Contact wells on a ring

(a) A particle on a ring of length 5 has H = −d²/dx² − Σgᵢδ(x − xᵢ) (ħ²/2m = 1), with g = (2, 1, 1) at the points 0, 1, 3. Enclose the lowest energy E₀.
(b) As in (a), with g = (2, 1, 3).

Bounds are rounded outwards (lower ones down, upper ones up). Gaps and percentages come from the rounded numbers as printed.

(a) At fixed values v on the wells, the least ∫(ψ′² + κ²ψ²) is κv·Mv. A stretch of length L adds coth κL to M's diagonal at both ends and −1/sinh κL between them. So E₀ ≥ −κ² exactly when κM − diag g ≥ 0, and as no off-diagonal entry is positive it is enough that κ(Mv)ᵢ ≥ gᵢvᵢ for one positive v. Rational e^κ makes M rational.

κ = ln 4 gives (coth, 1/sinh) = (17/15, 8/15) for L = 1 and (257/255, 32/255) for L = 2. With v = (1, 1, 1),
  (126/85) ln 4 ≥ 2, as (Mv)₁ = 182/85 − 8/15 − 32/255 = 126/85
  (126/85) ln 4 ≥ 1, as (Mv)₂ = −8/15 + 182/85 − 32/255 = 126/85
  (30/17) ln 4 ≥ 1, as (Mv)₃ = −32/255 − 32/255 + 514/255 = 30/17
so E₀ ≥ −ln²4 > −1.922.

κ = ln(10/3) gives (coth, 1/sinh) = (109/91, 60/91) for L = 1 and (10081/9919, 1800/9919) for L = 2. With v = (3, 2, 1),
  (51006/9919) ln(10/3) ≥ 6, as (Mv)₁ = 65886/9919 − 120/91 − 1800/9919 = 51006/9919
  (22504/9919) ln(10/3) ≥ 2, as (Mv)₂ = −180/91 + 43924/9919 − 1800/9919 = 22504/9919
  (11162/9919) ln(10/3) ≥ 1, as (Mv)₃ = −5400/9919 − 3600/9919 + 20162/9919 = 11162/9919
so E₀ ≥ −ln²(10/3) > −1.450.

κ = ln 3 gives (coth, 1/sinh) = (5/4, 3/4) for L = 1 and (41/40, 9/40) for L = 2. Then v = (2, 1, 1) has Mv = (143/40, 11/20, 11/8), and κv·Mv = (143/20 + 11/20 + 11/8) ln 3 < 8 + 1 + 1 = Σgv². So E₀ ≤ −ln²3 < −1.206.

So −1.450 ≤ E₀ ≤ −1.206, a gap of 19% of |E₀|. Numerically (uncertified) E₀ ≈ −1.2649. On the same scale the lower bounds −1.922 and −1.450 miss it by 52% and 15%, and the upper by 4.7%.

(b) κ = ln 5 gives (coth, 1/sinh) = (13/12, 5/12) for L = 1 and (313/312, 25/312) for L = 2. With v = (1, 1, 2),
  (157/104) ln 5 ≥ 2, as (Mv)₁ = 217/104 − 5/12 − 25/156 = 157/104
  (157/104) ln 5 ≥ 1, as (Mv)₂ = −5/12 + 217/104 − 25/156 = 157/104
  (601/156) ln 5 ≥ 6, as (Mv)₃ = −25/312 − 25/312 + 313/78 = 601/156
so E₀ ≥ −ln²5 > −2.60.

κ = ln(9/2) gives (coth, 1/sinh) = (85/77, 36/77) for L = 1 and (6577/6545, 648/6545) for L = 2. Then v = (1, 1, 4) has Mv = (1630/1309, 1630/1309, 10264/1309), and κv·Mv = (1630/1309 + 1630/1309 + 41056/1309) ln(9/2) < 2 + 1 + 48 = Σgv². So E₀ ≤ −ln²(9/2) < −2.26.

So −2.60 ≤ E₀ ≤ −2.26, a gap of 15% of |E₀|. Numerically (uncertified) E₀ ≈ −2.301. On the same scale the lower bound misses it by 13%, and the upper by 1.8%.